Thermal correlation of the spin-½ XXZ model on the three-leg ladder at T = 16

The infinite three-leg ladder has sites A, B and C in each cell (x). With a bare letter meaning cell 0, the bonds of type 1 are the translates of A–A(1), B–B(1) and C–C(1); those of type 2 are the translates of A–B and B–C. Each site has Pauli matrices X, Y, Z, and H is the sum of −XᵢXⱼ − YᵢYⱼ − 3 ZᵢZⱼ over bonds of type 1 and −(1/2) XᵢXⱼ − (1/2) YᵢYⱼ − (3/2) ZᵢZⱼ over bonds of type 2. Bound ⟨Z₁Z₂⟩, where spin 1 is on A and spin 2 is on A(1), in any equilibrium state at temperature T = 16 that has all of H's symmetries.

Bounds are rounded outwards (lower ones down, upper ones up), unless marked "about". Gaps come from the printed numbers.

In equilibrium no local operator a can lower the free energy, which gives the energy–entropy balance ⟨a†[H,a]⟩/T ≥ ⟨a†a⟩ ln(⟨a†a⟩/⟨aa†⟩). The right side is convex, and so at least its tangent (1 + t)⟨a†a⟩ − c⟨aa†⟩ whenever c ≥ eᵗ.

Number the nearby sites 3 = A(−1), 4 = B, 5 = A(2), 6 = B(1). Then [H, X₁] = 2iZ₁Y₂ + 2iZ₁Y₃ − 6iY₁Z₂ − 6iY₁Z₃ + iZ₁Y₄ − 3iY₁Z₄ and [H, Z₁] = 2iY₁X₂ + 2iY₁X₃ − 2iX₁Y₂ − 2iX₁Y₃ + iY₁X₄ − iX₁Y₄, and so on. Symmetry, with complex conjugation, reduces the averages needed below to m₁ = ⟨Z₁Z₂⟩, m₂ = ⟨X₁X₂⟩, m₃ = ⟨X₁X₄⟩, m₄ = ⟨Z₁Z₄⟩, m₅ = ⟨Z₂Z₃⟩, m₆ = ⟨Z₂Z₄⟩, m₇ = ⟨X₂X₃⟩ and m₈ = ⟨X₂X₄⟩. Each inequality is scaled to whole numbers.

For a lower bound:
a = X₁X₂ − Y₁Y₂ has ⟨a†a⟩ = 2 + 2m₁, ⟨aa†⟩ = 2 + 2m₁ and ⟨a†[H,a]⟩ = 24m₁ + 8m₂ + 4m₃ + 12m₄ + 24m₅ + 12m₆, and with t = 0, c = 1 gives 6m₁ + 2m₂ + m₃ + 3m₄ + 6m₅ + 3m₆ ≥ 0.
a = X₂ + X₁ + iY₁Z₂ + iZ₁Y₂ has ⟨a†a⟩ = 4 − 4m₁ + 8m₂, ⟨aa†⟩ = 4 + 4m₁ and ⟨a†[H,a]⟩ = −16 + 40m₁ − 16m₂ + 8m₃ + 12m₄ − 24m₅ − 12m₆ + 16m₇ + 8m₈, and with t = 1/4, c = 9/7 gives −24 + 354m₁ − 308m₂ + 14m₃ + 21m₄ − 42m₅ − 21m₆ + 28m₇ + 14m₈ ≥ 0.
a = X₂ − X₁ − iY₁Z₂ + iZ₁Y₂ has ⟨a†a⟩ = 4 − 4m₁ − 8m₂, ⟨aa†⟩ = 4 + 4m₁ and ⟨a†[H,a]⟩ = −32 + 56m₁ + 80m₂ + 8m₃ + 12m₄ − 24m₅ − 12m₆ − 16m₇ − 8m₈, and with t = −1/4, c = 11/14 gives −52 + 270m₁ + 308m₂ + 14m₃ + 21m₄ − 42m₅ − 21m₆ − 28m₇ − 14m₈ ≥ 0.
The positive operator (1 − X₁X₄)(1 − Y₁Y₄) gives 1 − 2m₃ − m₄ ≥ 0.
Added with weights 130, 10, 9, 195, these make −513 + 6750m₁ − 48m₂ + 6m₃ + 594m₄ − 18m₅ − 9m₆ + 28m₇ + 14m₈ ≥ 0. As no m exceeds 1 in size, m₁ ≥ −34/1125, about −0.030.

For an upper bound:
a = X₁X₂ + Y₁Y₂ has ⟨a†a⟩ = 2 − 2m₁, ⟨aa†⟩ = 2 − 2m₁ and ⟨a†[H,a]⟩ = 24m₁ + 8m₂ + 4m₃ + 12m₄ − 24m₅ − 12m₆, and with t = 0, c = 1 gives 6m₁ + 2m₂ + m₃ + 3m₄ − 6m₅ − 3m₆ ≥ 0.
a = X₂ + X₁ − iY₁Z₂ − iZ₁Y₂ has ⟨a†a⟩ = 4 + 4m₁, ⟨aa†⟩ = 4 − 4m₁ + 8m₂ and ⟨a†[H,a]⟩ = 16 + 40m₁ + 16m₂ + 8m₃ + 12m₄ + 24m₅ + 12m₆, and with t = 1, c = 11/4 gives 16 − 66m₁ + 92m₂ + 2m₃ + 3m₄ + 6m₅ + 3m₆ ≥ 0.
a = X₂ − X₁ + iY₁Z₂ − iZ₁Y₂ has ⟨a†a⟩ = 4 + 4m₁, ⟨aa†⟩ = 4 − 4m₁ − 8m₂ and ⟨a†[H,a]⟩ = 32 + 56m₁ + 16m₂ + 8m₃ + 12m₄ + 24m₅ + 12m₆, and with t = 1, c = 11/4 gives 20 − 62m₁ − 84m₂ + 2m₃ + 3m₄ + 6m₅ + 3m₆ ≥ 0.
The positive operator (1 − X₁X₄)(1 − Y₁Y₄) gives 1 − 2m₃ − m₄ ≥ 0.
Added with weights 15, 7, 8, 22, these make 294 − 868m₁ + 2m₂ + m₃ + 68m₄ ≥ 0. As no m exceeds 1 in size, m₁ ≤ 365/868, about 0.421.

Imposing this for every a on k connected sites, at 12 equally spaced t up to ±0.6875, with stationarity and positive density matrices on k + 1 sites, is a semidefinite program. Gaps are relative to a 14-site cluster's uncertified 0.18.
k | shapes of k sites | unknown averages | m₁ ≥ | m₁ ≤ | gap | time
1 | 2 | 6 | −0.504 | 1.000 | 836% | 0.2 s
2 | 3 | 14 | 0.084 | 0.316 | 129% | 0.4 s
3 | 5 | 126 | 0.139 | 0.239 | 56% | 5 s

At k = 3, the range is [−1.000, 1.000] without the balance inequalities, [0.137, 0.527] with only the negative t, [0.116, 0.242] with only the positive t, and [0.137, 0.251] with four t up to ±0.5625. Leaving out stationarity changes neither end by as much as 0.001. At other temperatures, with the t spaced to suit, it is [0.043, 0.050] at T = 64, [0.082, 0.103] at T = 32, [0.196, 0.567] at T = 8 and [0.201, 0.921] at T = 4.